Bazley's bounds for a two-electron quantum dot, with screened Coulomb repulsion

Two electrons in ℝ² have H = ½(p₁² + p₂² + r₁² + r₂²) + V in oscillator units, with V = 20/(0.25r + r³) at distance r. E is the lowest level with relative angular momentum 1 (a triplet) and an unexcited centre of mass.

Bounds are rounded outwards (lower ones down, upper ones up). Gaps and other percentages come from the printed numbers.

Write the state as f(r) times the free r exp(−r²/4). On f, H = 3 + K + V, and means ⟨…⟩ have the weight r³ exp(−r²/2). Here Krᵏ = k rᵏ − k(k + 2) rᵏ⁻², so Kr² = −8 + 2r² and Kr⁴ = −24r² + 4r⁴. ⟨Krᵏ⟩ = 0 and ⟨r⟩ = μ = (3/2)√(π/2) ≈ 1.879971 give ⟨r²⟩ = 4, ⟨r³⟩ = 5μ, ⟨r⁴⟩ = 24, ⟨r⁵⟩ = 35μ, ⟨r⁶⟩ = 192, ⟨r⁷⟩ = 315μ, ⟨r⁸⟩ = 1920, ⟨r⁹⟩ = 3465μ and ⟨r¹¹⟩ = 45045μ.

K has eigenfunctions f₀ = 1, f₁ = 1 − (1/4)r² and f₂ = 1 − (1/2)r² + (1/24)r⁴, at 0, 2 and 4, and ⟨f₁²⟩ = ⟨1 − (1/2)r² + (1/16)r⁴⟩ = 1 − 2 + 3/2 = 1/2 and ⟨f₂²⟩ = ⟨1 − r² + (1/3)r⁴ − (1/24)r⁶ + (1/576)r⁸⟩ = 1 − 4 + 8 − 8 + 10/3 = 1/3. If P projects on the first n, Schwarz's inequality gives Bazley's V ≥ P(PV⁻¹P)⁻¹P. K plus this smaller operator is an n × n matrix with all other levels untouched, so its levels are lower bounds. V⁻¹ = (0.25r + r³)/20 needs
⟨f₀|0.25r + r³|f₀⟩ = ⟨(1/4)r + r³⟩ = (1/4)μ + 5μ = (21/4)μ
⟨f₀|0.25r + r³|f₁⟩ = ⟨(1/4)r + (15/16)r³ − (1/4)r⁵⟩ = (1/4)μ + (75/16)μ − (35/4)μ = −(61/16)μ
⟨f₁|0.25r + r³|f₁⟩ = ⟨(1/4)r + (7/8)r³ − (31/64)r⁵ + (1/16)r⁷⟩ = (1/4)μ + (35/8)μ − (1085/64)μ + (315/16)μ = (471/64)μ
⟨f₀|0.25r + r³|f₂⟩ = ⟨(1/4)r + (7/8)r³ − (47/96)r⁵ + (1/24)r⁷⟩ = (1/4)μ + (35/8)μ − (1645/96)μ + (105/8)μ = (59/96)μ
⟨f₁|0.25r + r³|f₂⟩ = ⟨(1/4)r + (13/16)r³ − (17/24)r⁵ + (21/128)r⁷ − (1/96)r⁹⟩ = (1/4)μ + (65/16)μ − (595/24)μ + (6615/128)μ − (1155/32)μ = −(1879/384)μ
⟨f₂|0.25r + r³|f₂⟩ = ⟨(1/4)r + (3/4)r³ − (11/12)r⁵ + (31/96)r⁷ − (95/2304)r⁹ + (1/576)r¹¹⟩ = (6887/768)μ.
Normalized, V⁻¹ ≈ [[0.4935, −0.5068, 0.1001], [−0.5068, 1.384, −1.127], [0.1001, −1.127, 2.529]], which is inverted before rounding.
n = 1 gives the level 20/((21/4)μ) ≈ 2.026, but f₁ stays at 2, so only E − 3 ≥ 2.
For n = 2, inverting and adding K gives [[3.248, 1.190], [1.190, 3.159]], with lowest eigenvalue 3.2035 − √(0.0445² + 1.190²) ≈ 2.013 < 4, so E − 3 ≥ 2.012.
For n = 3, inverting and adding K gives [[4.0457, 2.1213, 0.7850], [2.1213, 4.2466, 0.9170], [0.7850, 0.9170, 4.7729]], with lowest eigenvalue 2.021 < 6, so E − 3 ≥ 2.020.

Rayleigh–Ritz in the same functions gives upper bounds. Here are the bounds on E − 3, with gaps relative to V's shift of this level, about 2.03.
n | lower | upper | gap
1 | 2.000 | 7.042 | 248%
2 | 2.012 | 2.069 | 2.8%
4 | 2.025 | 2.037 | 0.59%
8 | 2.03065 | 2.03163 | 0.048%
16 | 2.031322 | 2.031352 | 0.0015%
32 | 2.03134726 | 2.03134739 | 6.4×10⁻⁶%
The last step divides the gap by 0.0015/(6.4×10⁻⁶) ≈ 234 ≈ 2^7.9, and 89% of the rest is the lower bound's, measured from the middle of the final enclosure. Even functions miss the cusp f′(0)/f(0) = 80/3. Inner projections and Rayleigh–Ritz on 16 powers of r, odd ones included (0.12 s), give 2.0313473750 ≤ E − 3 ≤ 2.0313473770. Altogether 5.0313473750 ≤ E ≤ 5.0313473770.